Ground-state bootstrap of two coupled Kerr oscillators with two-photon driving

Bosonic modes a and b have, with no cut-off on the number of quanta,
  H = a†²a² − 4a†a + b†²b² − 4b†b − (b†² + b²) − 0.25(a†b + b†a).
Bound its lowest eigenvalue E₀ on both sides.

Bounds, including derived ones, are rounded outwards (lower ones down, upper ones up). Widths and growth factors come from the printed numbers.

Means are taken in a ground state, averaged over (a, b) → (−a, −b) and complex conjugation, so they are real. The equations of motion are
  [a, H] = 2a†a² − 4a − 0.25b
  [b, H] = 2b†b² − 0.25a − 2b† − 4b
Stationarity, ⟨[O, H]⟩ = 0, gives
  O = a²: 4⟨a†a³⟩ − 6⟨a²⟩ − 0.5⟨ab⟩ = 0
  O = a†b: −2⟨a†b†a²⟩ + 2⟨b†²ab⟩ − 0.25⟨a†a⟩ − 2⟨ab⟩ + 0.25⟨b†b⟩ = 0
  O = ab: 2⟨a†a²b⟩ + 2⟨b†ab²⟩ − 0.25⟨a²⟩ − 8⟨ab⟩ − 2⟨b†a⟩ − 0.25⟨b²⟩ = 0
  O = b²: 4⟨b†b³⟩ − 0.5⟨ab⟩ − 6⟨b²⟩ − 4⟨b†b⟩ − 2 = 0
No operator lowers the ground energy, so ⟨O†[H, O]⟩ ≥ 0:
  O = a: −2⟨a†²a²⟩ + 4⟨a†a⟩ + 0.25⟨b†a⟩ ≥ 0
  O = a†: 2⟨a†²a²⟩ − 0.25⟨b†a⟩ − 4 ≥ 0
  O = b: −2⟨b†²b²⟩ + 0.25⟨b†a⟩ + 2⟨b²⟩ + 4⟨b†b⟩ ≥ 0
  O = b†: 2⟨b†²b²⟩ − 0.25⟨b†a⟩ − 2⟨b²⟩ − 4 ≥ 0
  O = a†a: 0.25⟨b†a⟩ ≥ 0
  O = a†b: 2⟨a†²b†a²b⟩ − 2⟨a†b†²ab²⟩ + 0.25⟨a†b†a²⟩ + 2⟨a†ab²⟩ + 4⟨a†b†ab⟩ − 0.25⟨b†²ab⟩ − 2⟨b†²b²⟩ + 0.25⟨b†a⟩ + 2⟨b²⟩ ≥ 0

For a short certificate, H equals −17.8 + Σ v†Gv, where the positive pivots of G's Gaussian elimination show that it is a sum of squares:
  v = (b², b†b, a†a, b†², 1), G = [0.185, 0.169, 0, 0, −1.1; 0.169, 0.768, 0, −0.169, −2.5895; 0, 0, 1, 0, −2.6425; 0, −0.169, 0, 0.047, 0.438; −1.1, −2.5895, −2.6425, 0.438, 17.706], pivots ≈ 0.19, 0.61, 1.0, 4.5×10⁻⁴, 0.085
    v†Gv = a†²a² + b†²b² − 4.285a†a − (b†² + b²) − 4.223b†b + 17.8
  v = (b, a), G = [0.223, −0.25; −0.25, 0.285], pivots ≈ 0.22, 0.0047
    v†Gv = 0.285a†a − 0.25(a†b + b†a) + 0.223b†b
So E₀ ≥ −17.8.

By themselves, squares O†O with O above degree 2 add nothing, since their leading terms can't cancel. They count in the rows that impose both ⟨O†O⟩ ≥ 0 and ⟨O†[H, O]⟩ ≥ 0. The table has the least and greatest ⟨H⟩ that the constraints allow, for all O up to a degree, from exactly checked semidefinite duals. The width between them is relative to 2.38, the best upper bound's gain over the best coherent state, whose energy is about −14.258.

constraints | free moments | lower | upper | width | seconds
squares only | 25 | −16.94 | none | — | 0.04
both, degree 2 | 35 | −16.91 | −5.25 | 4.9 | 0.1
both, degree 3 | 76 | −16.734 | −15.26 | 0.62 | 0.7
both, degree 4 | 138 | −16.6448 | −16.555 | 0.038 | 7
both, degree 5 | 225 | −16.64063632 | −16.6380 | 0.0011 | 59

A trial state with 30 oscillator states a mode gives E₀ ≤ −16.64063631. With constraints left out at degree 4, each bound's distance from the opposite end of the best interval, [−16.64063632, −16.64063631], grows by the factor in brackets:

restriction | lower | upper
O above degree 2 only annihilates | −16.80 (×38) | −9.26 (×86)
O above degree 2 has at most one creation operator | −16.725 (×20) | −14.21 (×28)
no O above degree 2 mixes modes | −16.678 (×9.0) | −15.94 (×8.2)
⟨O†[H, O]⟩ ≥ 0 only to degree 3, stationarity kept | −16.6448 (×1.0) | −16.53 (×1.3)
⟨O†O⟩ only to degree 3 | −16.696 (×13) | −16.38 (×3.0)

With ⟨H⟩ at most the trial state's energy, the constraints bound other means, beside uncertified values.

mean of | certified at degree 4 | an optimum with squares only
a†a | [2.572, 2.612] | 2.59
b†b | [3.302, 3.329] | 3.34
a†²a² | [4.42, 4.59] | 4.37
a†² + a² | [1.642, 1.677] | 1.23
a†b + b†a | [4.542, 4.624] | 4.27
a†b† + ab | [4.299, 4.380] | 3.99
a†b†ab | [8.44, 8.61] | 8.57

The best coherent state, rounded to a = 1.5 and b = 1.8, gives E₀ ≤ −14.229. On the Fock states |2, 1⟩, |2, 3⟩, |2, 5⟩, |3, 2⟩, |3, 4⟩,
  H = [−10, −√6, 0, 0, 0; −√6, −12, −2√5, −0.75, 0; 0, −2√5, −6, 0, −0.25√15; 0, −0.75, 0, −12, −2√3; 0, 0, −0.25√15, −2√3, −10],
and the vector (0.43, 1, 0.5, 0.62, 0.46) gives E₀ ≤ −15.76. The ratio ⟨a†²a²⟩/⟨a†a⟩² is in [0.647, 0.694], so the number distribution is narrower than Poisson's.